Closed walks for free fermions on an infinite decorated chain of four sites per cell

Each site has one fermion mode, and the number of particles is free. H is the sum of h over all shifts of the site numbers by multiples of 4. Enclose the ground-state energy per cell, e₀, for
  (a) h = (−c₁†c₃ − c₁†c₆ − c₂†c₃ − c₂†c₄ + h.c.)
  (b) h = (−c₁†c₃ − c₁†c₆ − c₂†c₃ − c₂†c₄ + h.c.) + 2c₁†c₁ + c₂†c₂ + c₃†c₃ + 2c₄†c₄
  (c) h = (−2c₁†c₃ − c₁†c₆ + c₂†c₃ + c₂†c₄ + h.c.) − c₁†c₁ − c₂†c₂ + c₃†c₃ + c₄†c₄

Bounds, including intermediate ones, are rounded outwards (lower ones down, upper ones up). Percentages come from the rounded numbers as printed.

(a) Let T be the one-particle matrix, with traces per cell. Filling its negative levels gives e₀ = (tr T − S)/2, with S = tr |T|. S is bounded through the traces of powers of T, which are sums over closed walks. Here tr T = 0. Applied to each site's unit vector, T, T² and T³ give the nonzero amplitudes (with × marking repeats)
  site 1 (and 3, in another order): {−1 ×2}, {1 ×3, 2}, {−4, −3, −1 ×3}
  site 2: {−1 ×3}, {1 ×2, 3}, {−4 ×2, −3, −1 ×2}
  site 4: {−1}, {1 ×3}, {−3, −1 ×2}
Their squared norms add up to tr T² = 2·2 + 3 + 1 = 8, tr T⁴ = 2·7 + 11 + 3 = 28 and tr T⁶ = 2·28 + 43 + 11 = 110. By Hölder's inequality, √((tr T²)³/tr T⁴) ≤ S ≤ √(n tr T²) for n sites. That is √(8³/28) ≤ S ≤ √(4·8), or 4.2761 ≤ S ≤ 5.6569.

By the rows' sums of absolute values, every level has a size x between 0 and 3. Sum over the levels a polynomial that is nonnegative there, and whose only odd power is x:
  (2x − 3)²(3 − x)(x + 6) = −4x⁴ + 99x² − 243x + 162, so S ≤ (−4·28 + 99·8 + 162·4)/243 = 1328/243 ≤ 5.4651
  (x² − 3x + 2)²(x² + 6x + 11) = x⁶ − 12x⁴ + 75x² − 108x + 44, so S ≤ (110 − 12·28 + 75·8 + 44·4)/108 = 275/54 ≤ 5.0926
  x(x − 2)²(3 − x)(7x² + 49x + 100) = −7x⁶ + 131x⁴ − 1012x² + 1200x, so S ≥ (7·110 − 131·28 + 1012·8)/1200 = 2599/600 ≥ 4.3316
Finally, e₀ = −S/2.

Hence −2.5463 ≤ e₀ ≤ −2.1658, a gap of 18% of the upper bound's depth below the spectrum's mean (at 0). A grid of wavevectors gives −2.466 (uncertified).

(b) Here tr T = 6. Applied to each site's unit vector, T, T² and T³ give the nonzero amplitudes
  site 1: {−1 ×2, 2}, {−3 ×2, 1 ×3, 6}, {−11, −10, −1 ×3, 4 ×2, 5, 18}
  site 2: {−1 ×3, 1}, {−3 ×2, −2, 1 ×2, 4}, {−11, −10, −7, −1 ×2, 4 ×2, 12}
  site 3: {−1 ×2, 1}, {−3, −2, 1 ×3, 3}, {−10, −7, −1 ×3, 4 ×3, 8}
  site 4: {−1, 2}, {−3, 1 ×2, 5}, {−10, −1 ×2, 4, 5, 13}
So tr T² = 6 + 4 + 3 + 5 = 18, tr T⁴ = 57 + 40 + 25 + 36 = 158 and tr T⁶ = 605 + 448 + 264 + 312 = 1629. By Hölder's inequality, √(18³/158) ≤ S ≤ √(4·18), or 6.0754 ≤ S ≤ 8.4853.

Now x ≤ 4:
  (2x − 3)²(4 − x)(x + 7) = −4x⁴ + 139x² − 363x + 252, so S ≤ (−4·158 + 139·18 + 252·4)/363 = 2878/363 ≤ 7.9284
  (2x² − 9x + 8)²(4x² + 36x + 97) = 16x⁶ − 456x⁴ + 6033x² − 11664x + 6208, so S ≤ (16·1629 − 456·158 + 6033·18 + 6208·4)/11664 ≤ 7.4968
  x(2x − 5)²(4 − x)(36x² + 324x + 845) = −144x⁶ + 4504x⁴ − 56325x² + 84500x, so S ≥ (144·1629 − 4504·158 + 56325·18)/84500 ≥ 6.3525
Finally, e₀ = (6 − S)/2.

Hence −0.7484 ≤ e₀ ≤ −0.1762, a gap of 18% of the upper bound's depth below the spectrum's mean (at 3). A grid of wavevectors gives −0.614.

(c) Here tr T = 0. Applied to each site's unit vector, T, T² and T³ give the nonzero amplitudes
  site 1: {−2, −1 ×2}, {−2, −1 ×2, 2, 6}, {−14, −10, −8, −2, 1 ×2, 2 ×3}
  site 2: {−1 ×2, 1 ×2}, {−2, 2 ×2, 4}, {−10, −6, −2, 2 ×3, 4, 8}
  site 3: {−2, 1 ×2}, {−1, 1, 2, 6}, {−14, −2, 1 ×2, 2 ×3, 6, 8}
  site 4: {1 ×2}, {−1, 1, 2}, {−2, 1 ×2, 2 ×2, 4}
So tr T² = 6 + 4 + 6 + 2 = 18, tr T⁴ = 46 + 28 + 42 + 6 = 122 and tr T⁶ = 378 + 232 + 314 + 30 = 954. By Hölder's inequality, √(18³/122) ≤ S ≤ √(4·18), or 6.9139 ≤ S ≤ 8.4853.

Now x ≤ 4:
  (x − 2)²(4 − x)(x + 8) = −x⁴ + 44x² − 144x + 128, so S ≤ (−122 + 44·18 + 128·4)/144 = 197/24 ≤ 8.2084
  (x² − 4x + 3)²(x² + 8x + 19) = x⁶ − 23x⁴ + 235x² − 384x + 171, so S ≤ (954 − 23·122 + 235·18 + 171·4)/384 = 1531/192 ≤ 7.9740
  x(2x − 5)²(4 − x)(36x² + 324x + 845) = −144x⁶ + 4504x⁴ − 56325x² + 84500x, so S ≥ (144·954 − 4504·122 + 56325·18)/84500 ≥ 7.1211
Finally, e₀ = −S/2.

Hence −3.9870 ≤ e₀ ≤ −3.5605, a gap of 12% of the upper bound's depth below the spectrum's mean (at 0). A grid of wavevectors gives −3.915.